10 to 24 fermions held together by a logarithmic potential in one dimension

N identical fermions move in the one-dimensional continuum at zero total momentum, with H = Σpᵢ²/2m + Σv(rᵢⱼ) over all pairs and v(r) = ln r. Units are ħ = m = 1. They have four spin states. Bound the bottom E of the spectrum when these hold 3 + 3 + 2 + 2, 3 + 3 + 3 + 2, 5 + 5 + 5 + 4 or 6 + 6 + 6 + 6 particles.

Bounds are rounded outwards (lower ones down, upper ones up), with each boson energy in the summary rounded up. Gaps come from the printed numbers.

Pairs. At zero total momentum H is the sum over pairs of ap² + v with a = 2/N (Hall–Post), so an even pair is above that operator's lowest even level, and an odd pair above its lowest odd one. Even pairs outnumber odd ones by at most Σ(column − row) over the Young diagram whose columns are the spin populations.
Stars. H is also half the sum, over each choice of a central particle, of the others moving independently around it in ap² + v with a = 1/(N − 1) (Lévy-Leblond). They must fill its levels by Pauli's rule. Let Fₙ be the sum of the lowest n, and F′ₙ the same for particles that must vanish at the centre, which see each odd level twice. A spin state with n particles then contributes [(N − n)Fₙ + nF′ₙ₋₁]/2.
Upper bounds come from determinants of oscillator orbitals, the lowest being exp(−r²/2s). With Q quanta, their internal kinetic energy is (Q + (1/2)(N − 1))/2s, and their potential energy is a sum of Talmi integrals Iₖ, the means of v in the densities r²ᵏ exp(−r²/2s). As v is concave in r², any tangent α + λr² lies above it, and that solvable problem bounds E from the same side (envelope theory).

N = 3 + 3 + 2 + 2. At a = 1/5 the even and odd levels are at least −1.335 and 0.239. The diagram gives 5, so at least 20 of the 45 pairs are odd, and E ≥ 25 × (−1.335) + 20 × 0.239 ≥ −28.60. At a = 1/9 the lowest states are at or above −1.629, −0.055, 0.359 and 0.748, so E ≥ 7 F₃ + 3 F′₂ + 8 F₂ + 2 F′₁ = 7 × (−1.325) + 3 × (−0.110) + 8 × (−1.684) + 2 × (−0.055) ≥ −23.19. The determinant has Q = 8 and ⟨H⟩ = 6.25/s + (1409/64)I₀ + (253/16)I₁ − (33/32)I₂ + (105/16)I₃ + (105/64)I₄. At s = 0.278, I₀, I₁, … ≈ −1.27525, −0.275249, 0.0580848, 0.258085, 0.400942, so ⟨H⟩ ≈ 22.482 − 30.136 and E ≤ −7.65. The tangent at r = 0.878 has α ≈ −0.6301 and λ ≈ 0.6486, so E ≤ 45α + 12.5√(20λ) ≤ 16.67.

N = 3 + 3 + 3 + 2. At a = 2/11 the even and odd levels are at least −1.383 and 0.191. The diagram gives 5, so at least 25 of the 55 pairs are odd, and E ≥ 30 × (−1.383) + 25 × 0.191 ≥ −36.72. At a = 1/10 the lowest states are at or above −1.682, −0.107, 0.306 and 0.696, so E ≥ 12 F₃ + 4.5 F′₂ + 4.5 F₂ + F′₁ = 12 × (−1.483) + 4.5 × (−0.214) + 4.5 × (−1.789) + 1 × (−0.107) ≥ −26.92. The determinant has Q = 10 and ⟨H⟩ = 7.5/s + (1647/64)I₀ + 19I₁ − (9/32)I₂ + (45/8)I₃ + (315/64)I₄. At s = 0.273, I₀, I₁, … ≈ −1.28432, −0.284323, 0.0490102, 0.249010, 0.391867, so ⟨H⟩ ≈ 27.473 − 35.138 and E ≤ −7.66. The tangent at r = 0.905 has α ≈ −0.5998 and λ ≈ 0.6105, so E ≤ 55α + 15√(22λ) ≤ 21.99.

N = 5 + 5 + 5 + 4. At a = 2/19 the even and odd levels are at least −1.656 and −0.082. The diagram gives −9, so at least 90 of the 171 pairs are odd, and E ≥ 81 × (−1.656) + 90 × (−0.082) ≥ −141.6. At a = 1/18 the lowest states are at or above −1.976, −0.401, 0.012, 0.402, 0.617 and 0.844, so E ≥ 21 F₅ + 7.5 F′₄ + 7.5 F₄ + 2 F′₃ = 21 × (−1.346) + 7.5 × 0.002 + 7.5 × (−1.963) + 2 × (−0.400) ≥ −43.8. The determinant has Q = 36 and ⟨H⟩ = 22.5/s + ⟨V⟩. At s = 0.263, ⟨H⟩ ≈ 85.6 − 68.9 and E ≤ 16.7. The tangent at r = 1.15 has α ≈ −0.3602 and λ ≈ 0.3781, so E ≤ 171α + 45√(38λ) ≤ 109.0.

N = 6 + 6 + 6 + 6. At a = 1/12 the even and odd levels are at least −1.773 and −0.199. The diagram gives −24, so at least 150 of the 276 pairs are odd, and E ≥ 126 × (−1.773) + 150 × (−0.199) ≥ −253.3. At a = 1/23 the lowest states are at or above −2.098, −0.524, −0.110, 0.279, 0.494, 0.721 and 0.867, so E ≥ 36 F₆ + 12 F′₅ = 36 × (−1.238) + 12 × 0.231 ≥ −41.8. The determinant has Q = 60 and ⟨H⟩ = 35.75/s + ⟨V⟩. At s = 0.259, ⟨H⟩ ≈ 138.0 − 84.2 and E ≤ 53.8. The tangent at r = 1.27 has α ≈ −0.2610 and λ ≈ 0.3100, so E ≤ 276α + 71.5√(48λ) ≤ 203.8.

Summary. The first bound puts every pair in the even level. The gap is between the best lower bound and the upper one, relative to the trial state's kinetic energy.
N | no Pauli rule | parity | stars | upper bound | gap
3 + 3 + 2 + 2 | −60.08 | −28.60 | −23.19 | −7.65 | 69% (stars)
3 + 3 + 3 + 2 | −76.07 | −36.72 | −26.92 | −7.66 | 70% (stars)
5 + 5 + 5 + 4 | −283.2 | −141.6 | −43.8 | 16.7 | 71% (stars)
6 + 6 + 6 + 6 | −489.4 | −253.3 | −41.8 | 53.8 | 69% (stars)
Subtracting the energy of a Gaussian state of as many bosons proves that antisymmetry costs at least −23.19 + 57.89 = 34.70 for N = 10, −26.92 + 73.37 = 46.45 for N = 11, −43.8 + 274.8 = 231.0 for N = 19 and −41.8 + 475.8 = 434.0 for N = 24.